A ground-state bootstrap for a spin-½ chain with XIZ and ZX terms

Each site n ∈ ℤ has a spin ½, with Pauli matrices Xₙ, Yₙ, Zₙ, and

H = Σₙ [XₙZₙ₊₂ + 1.5 ZₙXₙ₊₁].

Without a trial state, bound ⟨ZₙXₙ₊₁⟩ and the energy per site, e, in every translation-invariant ground state.

Bounds are rounded outwards (lower ones down, upper ones up). Widths and percentages come from the printed bounds.

A ground state is stationary and no local operator A can lower its energy, so ⟨[H, A]⟩ = 0 and ⟨A†[H, A]⟩ ≥ 0. Here

[H, Xₙ] = 2i(1.5YₙXₙ₊₁ + Xₙ₋₂Yₙ),
[H, Yₙ] = 2i(1.5Zₙ₋₁Zₙ − 1.5XₙXₙ₊₁ − Xₙ₋₂Xₙ + ZₙZₙ₊₂),
[H, Zₙ] = 2i(−1.5Zₙ₋₁Yₙ − YₙZₙ₊₂).

A semidefinite program over locally translation-invariant density matrices on four spins gives only ⟨ZₙXₙ₊₁⟩ ≤ 0.708. Each line adds one equation, or the real part of one inequality, rescaled and with its strings translated to the origin. It was picked for its gain and brevity, from up to 12 violated ones tried at that step. Its value at the previous optimum and the program's new bound follow. Any last steps that gained almost nothing are left out.
- A = 2Z₂ + iZ₁Y₂: ⟨21Z₁X₂ + 14X₁Z₃ + 8Z₁Z₄⟩ ≤ −12 (was 14.86), and now ⟨ZₙXₙ₊₁⟩ ≤ 0.145.

Starting afresh from e ≤ 1.458:
- A = 2X₁ − iY₁X₂: ⟨21Z₁X₂ + 14X₁Z₃ + 8X₁X₄⟩ ≤ −12 (was 24.43), and now e ≤ −0.364.
- A = X₁Z₂: ⟨X₁Z₃⟩ ≤ 0 (was 0.35), and now e ≤ −0.461.
No short condition was found that clearly improves ⟨ZₙXₙ₊₁⟩ ≥ −0.708.

The state may be averaged over complex conjugation and over the Pauli strings that commute with H, which settles many equations. With the remaining ones that fit the window (for single strings A within it), and the inequalities of all A on k adjacent spins, the bounds are as follows. Widths are those of e, relative to the estimate |e| ≈ 1.35795 from the trial state below.

spins | k | equations | ⟨ZₙXₙ₊₁⟩ | e | width / |e| | time
3 | 1 | 0 | −0.708 to 0.486 | −1.458 to 0.001 | 107% | 0.06 s
4 | 2 | 1 | −0.708 to 0.137 | −1.458 to −0.565 | 66% | 0.09 s
5 | 3 | 5 | −0.649 to −0.276 | −1.444 to −0.806 | 47% | 0.2 s
6 | 4 | 13 | −0.615 to −0.433 | −1.444 to −1.036 | 30% | 2 s
7 | 4 | 56 | −0.606 to −0.449 | −1.3846 to −1.053 | 24% | 21 s

A matrix-product state of bond dimension 32 has ⟨ZₙXₙ₊₁⟩ = −0.5559 and proves e ≤ −1.35795. On seven spins:

conditions | ⟨ZₙXₙ₊₁⟩
equations only | −0.618 to 0.618
equations, k = 1 | −0.618 to 0.344
equations, k = 2 | −0.618 to −0.197
equations, k = 3 | −0.618 to −0.347
equations, k = 4 | −0.606 to −0.449
e ≤ −1.35795 only | −0.595 to −0.511
equations, k = 4, e ≤ −1.35795 | −0.569 to −0.539

The interval from commutators, of width 0.157, is 1.9 times wider than the one from the trial energy, of width 0.084. On seven spins positivity alone gives e ≥ −1.3858, and commutators raise that to −1.3846, closing about 4% of its gap to −1.35795. Without a trial state, the best bounds are −0.606 ≤ ⟨ZₙXₙ₊₁⟩ ≤ −0.449 and −1.3846 ≤ e ≤ −1.053. They come from the first table's row for seven spins. The programs' certificates are not printed.